Eleven strictly correlated electrons in a Gaussian dot with a super-Gaussian core

In the continuous plane, eleven electrons have a density ρ that is the sum of a part ∝ exp(−r³), holding 2, and a part ∝ exp(−r²/9), holding 9. Pairs at distance d repel with w = 1/d. V is the least mean repulsion of any plan, a joint distribution of the 11 positions with density ρ.

Bounds on V and on integrals are rounded outwards (lower ones down, upper ones up), and percentages come from the printed numbers. The tangent's constant term is rounded down.

For a closed-form bound, project each position stereographically to a unit vector X in three dimensions, with r = 1.6 on the equator. Then 1/d = cc′/|X − X′| for c² = 3.2/(2.56 + r²). By its tangent in |X − X′|² near 1.5², 1/|X − X′| is at least 0.7037 + 0.2963 X·X′. The pair sums are squares of Σc and ΣcX less self-terms, and a mean square is at least the squared mean. With ∫ρc ≥ 7.710, ∫ρc² ≤ 6.060 and |∫ρcX| ≥ 0.57, this gives V ≥ ½[0.7037(7.710² − 6.060) + 0.2963(0.57² − 6.060)] ≥ 17.9.

Upper bounds. The mean number N(r) within r is 1, 2, … at r = 0.574, 0.859, 1.15, 1.52, 1.91, 2.30, 2.70, 3.14, 3.68, 4.45. Cut ρ into 2200 thin annuli of equal weight, deal them into 200 equally likely configurations, optimize each one's angles and rotate it at random. Placing electrons at N(r) = t, 1 + t, 2 + t, … for 0 < t < 1 gives V ≤ 19.6428, the zigzag t, 2 − t, 2 + t, 4 − t, 4 + t, … gives 19.5582, and annealing the deal gives 19.5363 (6 s).

Lower bounds. Suppose w ≥ g = u(r) + u(r′) + Σ_{l≤L} K_l(r, r′) cos lθ at all radii and mutual angles θ, where each kernel K_l is positive semidefinite. Summed over all pairs and self-pairs, its term is a sum of squared multipole moments, which average at least those of ρ (zero for l > 0). So V ≥ 10∫ρu + ½∬ρρK₀ − ½Σ∫ρK_l(r, r). A semidefinite program finds g in 20 radial splines, and interval arithmetic checks it everywhere, lowering it slightly where needed. Gaps to the best plan are relative to its repulsion:
L | unknowns | V ≥ | gap | time | g at r = r′ = 2.1
0 | 210 | 14.9503 | 23% | 4 s | 0.238
1 | 420 | 18.3304 | 6.2% | 5 s | 0.333 + 0.128 cos θ
2 | 630 | 19.2393 | 1.5% | 6 s | 0.386 + 0.201 cos θ + 0.054 cos 2θ
3 | 840 | 19.4795 | 0.29% | 8 s | 0.417 + 0.248 cos θ + 0.087 cos 2θ + 0.023 cos 3θ
4 | 1050 | 19.5251 | 0.057% | 11 s | 0.431 + 0.269 cos θ + 0.104 cos 2θ + 0.035 cos 3θ + 0.008 cos 4θ
6 | 1470 | 19.5260 | 0.053% | 15 s | 0.431 + 0.269 cos θ + 0.104 cos 2θ + 0.035 cos 3θ + 0.008 cos 4θ
Terms of g under 0.0005 in size are left out.

So 19.5260 ≤ V ≤ 19.5363. What follows is uncertified.

The bound's derivative approximates the Kantorovich potential v = δV/δρ; a trap −v would balance the repulsion. The last three columns are averages over the best plan, for an electron at r and for the count within r:
r | N(r) | ρ | v − v(5.9) | r² × outward force | distance to nearest neighbour | count's variance
0.25 | 0.20 | 1.0 | 4.48 | 0.05 | 1.1 | 0.16
0.44 | 0.61 | 0.96 | 4.31 | 0.21 | 1.1 | 0.24
0.77 | 1.68 | 0.74 | 3.90 | 0.85 | 1.1 | 0.38
1.1 | 2.83 | 0.46 | 3.42 | 1.74 | 1.2 | 0.22
1.5 | 3.96 | 0.27 | 2.88 | 2.88 | 1.4 | 0.32
1.9 | 4.97 | 0.21 | 2.40 | 4.03 | 1.6 | 0.57
2.3 | 6.00 | 0.18 | 1.97 | 5.16 | 1.9 | 0.03
2.8 | 7.23 | 0.13 | 1.52 | 6.40 | 2.2 | 0.57
3.3 | 8.32 | 0.095 | 1.15 | 7.37 | 2.4 | 0.37
3.9 | 9.34 | 0.059 | 0.785 | 8.29 | 2.7 | 0.27
4.9 | 10.38 | 0.022 | 0.326 | 9.27 | 3.4 | 0.25
5.9 | 10.81 | 0.0067 | 0 | 9.69 | 4.2 | 0.15

How closely the rounded series for g follow w at r = r′ = 2.1 (rounded and not yet lowered, they can slightly exceed it):
θ | w | L = 1 | L = 2 | L = 4 | L = 6
15° | 1.824 | 0.457 | 0.627 | 0.810 | 0.810
30° | 0.920 | 0.444 | 0.587 | 0.712 | 0.712
45° | 0.622 | 0.424 | 0.528 | 0.588 | 0.588
60° | 0.476 | 0.397 | 0.460 | 0.475 | 0.475
75° | 0.391 | 0.366 | 0.391 | 0.390 | 0.390
90° | 0.337 | 0.333 | 0.332 | 0.335 | 0.335
105° | 0.300 | 0.300 | 0.287 | 0.300 | 0.300
120° | 0.275 | 0.269 | 0.259 | 0.276 | 0.276
150° | 0.246 | 0.222 | 0.239 | 0.246 | 0.246
180° | 0.238 | 0.205 | 0.239 | 0.239 | 0.239

Each program's dual is a relaxed pair distribution. In any plan 11 + 2⟨Σ_{i<j} cos lθ⟩ is a mean square, but these distributions need to keep it nonnegative only for l ≤ L:
l | L = 1 | L = 2 | L = 4 | L = 6 | plan
1 | 0.1 | 0.3 | 0.4 | 0.4 | 0.6
2 | −90 | 0.7 | 0.9 | 0.8 | 0.5
3 | 38 | −72 | 1.4 | 1.6 | 1.0
4 | 95 | 51 | 10 | 10 | 11
5 | −28 | 10 | −6 | 2.2 | 2.8
6 | −49 | 61 | 45 | 43 | 42

Some of the plan's configurations, as radii and angles from the outermost, with their repulsion before rounding:
4.3 at 0°, 3.8 at 83°, 3.6 at 281°, 3.1 at 151°, 3.0 at 215°, 1.7 at 36°, 1.6 at 329°, 1.2 at 103°, 1.1 at 261°, 0.95 at 181°, 0.18 at 11°: repulsion 19.7
5.0 at 0°, 3.9 at 91°, 3.6 at 277°, 2.8 at 154°, 2.7 at 215°, 1.9 at 37°, 1.8 at 332°, 1.2 at 101°, 1.1 at 266°, 0.78 at 181°, 0.31 at 11°: repulsion 19.6
5.1 at 0°, 4.2 at 100°, 3.3 at 283°, 2.8 at 165°, 2.5 at 225°, 2.1 at 45°, 1.8 at 340°, 1.4 at 109°, 0.90 at 275°, 0.73 at 183°, 0.40 at 33°: repulsion 19.6
5.9 at 0°, 4.0 at 102°, 3.3 at 280°, 2.7 at 164°, 2.4 at 222°, 2.2 at 43°, 2.0 at 338°, 1.3 at 106°, 0.93 at 277°, 0.64 at 183°, 0.48 at 24°: repulsion 19.4
5.2 at 0°, 4.7 at 115°, 3.0 at 292°, 2.8 at 179°, 2.4 at 56°, 2.2 at 236°, 1.8 at 351°, 1.6 at 119°, 0.74 at 289°, 0.67 at 185°, 0.54 at 52°: repulsion 19.4